Temple's inequality for a sextic potential in four dimensions

(a) A particle in four dimensions has H = −∇² + V with V = r⁶/2 (ħ²/2m = 1). E₀ is its lowest energy with angular momentum ℓ = 2. Enclose E₀ from the mean and variance of H in simple states, with a proved bound on the next level.
(b) As in (a), with ℓ = 3.

Bounds are rounded outwards (lower ones down, upper ones up). Gaps and percentages come from the rounded numbers as printed.

(a) Writing ψ = r²Yf(r), with Y a spherical harmonic, makes f a radial function in 8 dimensions, with ∇²f = f″ + 7f′/r and weight r⁷.

Let E₁ be the next level in this sector. The harmonic potential V₀ = 9r² has levels eₙ = 3(4n + 8). Since
  V − V₀ + 59/4 = r⁶/2 − 9r² + 59/4 = (r² − 5/2)²(r²/2 + 31/16) + (9/16)(r² − 13/6)² ≥ 0
min–max gives E₁ ≥ 36 − 59/4 = 85/4.

If E₁ ≥ ρ, then (H − E₀)(H − ρ) ≥ 0, so a state of mean energy η < ρ and variance σ² gives Temple's bounds η − σ²/(ρ − η) ≤ E₀ ≤ η. Take ρ = 85/4.

For f = φ = e^(−3r²/2), (H − 24)f = (r⁶/2 − 9r²)φ. Averaging over the normalized φ², ⟨rⁿ⁺²⟩/⟨rⁿ⟩ = (n + 8)/6, so ⟨r²⟩ = 4/3, ⟨r⁴⟩ = 20/9, ⟨r⁶⟩ = 40/9, ⟨r⁸⟩ = 280/27 and ⟨r¹²⟩ = 2240/27. Then
  (f, (H − 24)f) = ⟨r⁶/2 − 9r²⟩ = 20/9 − 12 = −88/9
  ‖(H − 24)f‖² = ⟨r¹²/4 − 9r⁸ + 81r⁴⟩ = 560/27 − 280/3 + 180 = 2900/27
so η = 24 − 88/9 = 128/9 and σ² = 2900/27 − (88/9)² = 956/81. Thus E₀ ≥ 128/9 − (956/81)/(85/4 − 128/9) = 9520/759 > 12.54.

So 12.54 ≤ E₀ ≤ 14.23, a gap of 13% of the height above the bottom of the well. Numerically (uncertified) E₀ ≈ 13.497. On the same scale the lower bound misses it by 7.1%, and the upper by 5.4%. Weinstein's η − σ, which is first order in σ, gives only E₀ ≥ 10.78 for this state.

(b) Writing ψ = r³Yf(r), with Y a spherical harmonic, makes f a radial function in 10 dimensions, with ∇²f = f″ + 9f′/r and weight r⁹.

The harmonic potential V₀ = 9r² has levels eₙ = 3(4n + 10). Since
  V − V₀ + 59/4 = r⁶/2 − 9r² + 59/4 = (r² − 5/2)²(r²/2 + 31/16) + (9/16)(r² − 13/6)² ≥ 0
min–max gives E₁ ≥ 42 − 59/4 = 109/4.

Take ρ = 109/4.

For f = φ = e^(−3r²/2), (H − 30)f = (r⁶/2 − 9r²)φ. Averaging over the normalized φ², ⟨rⁿ⁺²⟩/⟨rⁿ⟩ = (n + 10)/6, so ⟨r²⟩ = 5/3, ⟨r⁴⟩ = 10/3, ⟨r⁶⟩ = 70/9, ⟨r⁸⟩ = 560/27 and ⟨r¹²⟩ = 5600/27. Then
  (f, (H − 30)f) = ⟨r⁶/2 − 9r²⟩ = 35/9 − 15 = −100/9
  ‖(H − 30)f‖² = ⟨r¹²/4 − 9r⁸ + 81r⁴⟩ = 1400/27 − 560/3 + 270 = 3650/27
so η = 30 − 100/9 = 170/9 and σ² = 3650/27 − (100/9)² = 950/81. Thus E₀ ≥ 170/9 − (950/81)/(109/4 − 170/9) = 15790/903 > 17.48.

So 17.48 ≤ E₀ ≤ 18.89, a gap of 7.7% of the height above the bottom of the well. Numerically (uncertified) E₀ ≈ 18.417. On the same scale the lower bound misses it by 5.1%, and the upper by 2.6%. Weinstein's η − σ, which is first order in σ, gives only E₀ ≥ 15.46 for this state.